Ground-state bootstrap of a Fermi–Pasta–Ulam–Tsingou chain with fixed ends

On the whole of ℝ², with ħ = 1, H = ½(p_x² + p_y²) + V and
  V = −0.5[x² + (y − x)² + y²] + 0.5[x³ + (y − x)³ − y³] + 0.25[x⁴ + (y − x)⁴ + y⁴] + y².
Bound the ground energy E₀ on both sides.

Bounds, including derived ones, are rounded outwards (lower ones down, upper ones up). Widths, growth factors and percentages come from the printed numbers, and keep two significant digits.

Expanded, V = 0.5x⁴ − x³y + 1.5x²y² − xy³ + 0.5y⁴ + 1.5x²y − 1.5xy² − x² + xy. The partial derivatives of V are
  V_x = 2x³ − 3x²y + 3xy² − y³ + 3xy − 1.5y² − 2x + y
  V_y = −x³ + 3x²y − 3xy² + 2y³ + 1.5x² − 3xy + x
Stationarity, ⟨[H, O]⟩ = 0, gives
  O = xp_x: ⟨p_x²⟩ = 2⟨x⁴⟩ − 3⟨x³y⟩ + 3⟨x²y²⟩ − ⟨xy³⟩ + 3⟨x²y⟩ − 1.5⟨xy²⟩ − 2⟨x²⟩ + ⟨xy⟩
  O = yp_y: ⟨p_y²⟩ = −⟨x³y⟩ + 3⟨x²y²⟩ − 3⟨xy³⟩ + 2⟨y⁴⟩ + 1.5⟨x²y⟩ − 3⟨xy²⟩ + ⟨xy⟩
  O = p_x: 2⟨x³⟩ − 3⟨x²y⟩ + 3⟨xy²⟩ − ⟨y³⟩ + 3⟨xy⟩ − 1.5⟨y²⟩ − 2⟨x⟩ + ⟨y⟩ = 0
  O = p_y: −⟨x³⟩ + 3⟨x²y⟩ − 3⟨xy²⟩ + 2⟨y³⟩ + 1.5⟨x²⟩ − 3⟨xy⟩ + ⟨x⟩ = 0
So E₀ = ⟨ε⟩, with ε = 1.5x⁴ − 3x³y + 4.5x²y² − 3xy³ + 1.5y⁴ + 3.75x²y − 3.75xy² − 2x² + 2xy.

Every state has ⟨O†O⟩ ≥ 0, and the ground state also has ⟨O†[H, O]⟩ ≥ 0, as O cannot lower its energy. For O = ∂_x + W, with a polynomial W, these are ⟨P⟩ ≥ 0 and ⟨N⟩ ≥ 0, where
  P = xV_x + W² − W_x, N = ½V_xx − 2WV_x + 0.5|∇W|², and likewise in the other variables.

From below:
  O = ∂_x − 0.2 + 0.7x − 0.2y + 0.2x² + 0.5xy − 0.3y²: P₁ = 2.04x⁴ − 2.8x³y + 3.13x²y² − 1.3xy³ + 0.09y⁴ + 0.28x³ + 3.62x²y − 2.12xy² + 0.12y³ − 1.59x² + 0.52xy + 0.16y² − 0.68x − 0.42y − 0.66
  O = ∂_y + 0.4 − 0.1x + 1.6y + 0.3x² − 0.3xy − 0.3y²: P₂ = 0.09x⁴ − 1.18x³y + 2.91x²y² − 2.82xy³ + 2.09y⁴ − 0.06x³ + 2.52x²y − 3.9xy² − 0.96y³ + 0.25x² + 0.44xy + 2.32y² + 0.22x + 1.88y − 1.44
  ε − 0.5P₁ − 0.5P₂ = 0.435x⁴ − 1.01x³y + 1.48x²y² − 0.94xy³ + 0.41y⁴ − 0.11x³ + 0.68x²y − 0.74xy² + 0.42y³ − 1.33x² + 1.52xy − 1.24y² + 0.23x − 0.73y + 1.05
This equals −0.14 + vᵀGv, where the positive pivots of G's Gaussian elimination show that it is a sum of squares:
  v = (y², xy, x², y, x, 1), G = [0.41, −0.47, 0.4, 0.21, −0.077, −0.69; −0.47, 0.68, −0.505, −0.293, 0.11, 0.8; 0.4, −0.505, 0.435, 0.23, −0.055, −0.69; 0.21, −0.293, 0.23, 0.14, −0.04, −0.365; −0.077, 0.11, −0.055, −0.04, 0.05, 0.115; −0.69, 0.8, −0.69, −0.365, 0.115, 1.19], pivots ≈ 0.41, 0.14, 0.029, 0.011, 0.0070, 0.018
Hence E₀ ≥ −0.14.

Give weight 1 to x and y and weight 2 to each momentum. Both conditions, for all O up to a total weight, and stationarity, for products of two such O, form a semidefinite program in the moments. Its least and greatest ⟨H⟩ bound E₀, and its duals are checked exactly. The width between the bounds is relative to the zero-point energy, E₀ − min V ≈ 1.78.

constraints | free moments | lower | upper | width | seconds
⟨V⟩ with position moments only | 14 | −1.1211 | none | — | 0.01
weight 2, without ⟨O†[H, O]⟩ ≥ 0 | 11 | −0.02 | none | — | 0.02
weight 2 (8 operators) | 15 | −0.02 | 1.15 | 0.66 | 0.03
weight 3 (16 operators) | 33 | 0.632 | 0.90 | 0.15 | 0.09
weight 4 (30 operators) | 50 | 0.65508 | 0.670 | 0.0084 | 0.6
weight 5 (50 operators) | 83 | 0.6553097 | 0.655357 | 2.7×10⁻⁵ | 2
weight 6 (80 operators) | 113 | 0.65531148 | 0.65531165 | 9.6×10⁻⁸ | 11

Trial states give E₀ ≤ 0.715 (Hartree product) and E₀ ≤ 0.65531151 (44 oscillator states a variable). The bootstrap's upper bound passes the first at weight 4.

With constraints left out at weight 5, each bound's distance from the opposite end of the best interval, [0.65531148, 0.65531151], grows by the factor in brackets:

restriction | lower | upper
no product of two momenta | 0.65510 (×120) | 0.6621 (×150)
no O above weight 2 mixes variables | 0.628 (×15000) | 0.81 (×3400)
⟨O†[H, O]⟩ ≥ 0 only to weight 4, stationarity kept | 0.65508 (×130) | 0.670 (×320)
⟨O†O⟩ only to weight 4 | 0.655285 (×15) | 0.6579 (×57)
no O of weight 5 acts on y | 0.65518 (×73) | 0.6619 (×140)

The same constraints bound other means. The further columns are uncertified.

mean of | certified at weight 5 | a loose optimum at weight 2, without ⟨O†[H, O]⟩ ≥ 0 | Hartree product state
x | [0.14686, 0.14700] | −0.17 | 0.32
y | [−0.19422, −0.19418] | −0.41 | −0.21
x² | [0.64526, 0.64534] | 1.44 | 0.56
y² | [0.36416, 0.36418] | 0.49 | 0.34
xy | [0.02574, 0.02579] | 0.13 | −0.066
x⁴ | [1.01435, 1.01454] | 2.53 | 0.74
p_x² | [0.54778, 0.54786] | 0.22 | 0.62

The covariance of x and y is in [0.05425, 0.05435], so they are correlated. A Gaussian with variances 0.4 and 0.3, centred at (0.27, −0.15), gives E₀ ≤ 0.783, above the best upper bound by 7.2% of the zero-point energy. The harmonic approximation min V + ½Σω, with min V ≈ −1.121 and ω ≈ 2.07, 2.81, gives 1.319, which is provably too high.